A one-dimensional cluster A₃B with contact forces

The real line holds three bosons A of mass 4 and one particle B of mass 5. H = Σpᵢ²/2mᵢ + Σgᵢⱼδ(xᵢ − xⱼ) over six pairs (ħ = 1), where g(AA) = −4 and g(AB) = −1. Is A₃B stable, and where is the bottom E of its spectrum?

Decimal bounds, including those on the margin of stability, are rounded outwards (lower ones down, upper ones up). Percentages come from the printed bounds.

A pair of reduced mass μ has the cusp exp(−κ|x|), with κ = −μg: κ(AA) = 4 × 2 = 8 and κ(AB) = 1 × 20/9 = 20/9. So A₂ is bound at −½ × 8 × 4 = −16 and AB is bound at −½ × 20/9 × 1 = −10/9.

Hall–Post: the internal kinetic energy is the sum of the pairs' relative ones with weights (mᵢ + mⱼ)/17, and each weight divides that pair's energy. That gives E ≥ −3 × 16/(8/17) − 3 × (10/9)/(9/17) = −2924/27 ≥ −108.2963.

Barta: E is at least the least Hψ/ψ of any positive ψ. The product ψ of the six cusps cancels every δ, and decays in each gap at the rate a = Σκ of the pairs spanning it. With vᵢ = −∂ᵢ ln ψ/mᵢ, the two orderings up to reflection have
ordering | a | v | Hψ/ψ = −Σ½mv² | probability
AAAB | 164/9, 184/9, 20/3 | −41/9, −5/9, 31/9, 4/3 | −3362/81 − 50/81 − 1922/81 − 40/9 = −1898/27 | 41/56
AABA | 164/9, 184/9, 164/9 | −41/9, −5/9, 4/9, 41/9 | −3362/81 − 50/81 − 40/81 − 3362/81 = −6814/81 | 15/56
The least value, in AABA, proves E ≥ −6814/81 ≥ −84.1235. The probabilities go as 1/Πa, and averaging gives E ≤ −74.

The v need not be a gradient. Squaring ∂ᵢ + mᵢvᵢ proves E ≥ −max Σ½mv² whenever the separation speeds of two neighbours, before and after their exchange, add up to at least −2g: 8 for AA and 2 for AB. The optimum rounds to this, with v reversed and negated in mirror images.
ordering | v | Σ½mv²
AAAB | −4.72, −0.72, 3.28, 1.72 | 74.5064
AABA | −4.43, −0.43, 0.57, 4.13 | 74.54565
In AAAB, for instance, AA has 2 × 4 = 8 and AB has −1.56 + 3.56 = 2 with AABA. Hence E ≥ −74.54565.

For an upper bound, let the rate in a gap depend freely on the two groups that it separates: a = 18.2 for A–A₂B, 8.2 for B–A₃ and 21 for A₂–AB.
ordering | probability | v | Σ½mv² | contacts Σga
AAAB | 0.6894 | −4.55, −0.7, 3.2, 1.64 | 69.59 | −72.8 − 84 − 8.2 = −165
AABA | 0.3106 | −4.55, −0.7, 0.56, 4.55 | 84.57 | −72.8 − 21 − 18.2 = −112
The unrounded entries give E ≤ −74.2944, and sums of 3, 8 and 24 such functions, with identical particles told apart and then symmetrized, give −74.3374, −74.3941 and −74.4030 (0.64 s).

Against E ≤ −74.4030, relative gaps are 46% for Hall–Post, 13% for Barta and 0.16% for the unrounded v, whose bound is −74.5198 (5 ms). Uncertified, the optimum's multipliers (and the trial state) give probability 0.657 (0.675) to AAAB and 0.343 (0.325) to AABA, while ⟨δ⟩ is 10.92 (10.91) for AA and 5.99 (5.95) for AB.

The same bound on the fragments gives thresholds of −64 for B + A₃, at least −20.6061 for A + A₂B and −154/9 for A₂ + AB. So A₃B is stable, by at least 10.4030 and at most 10.5198, against B + A₃.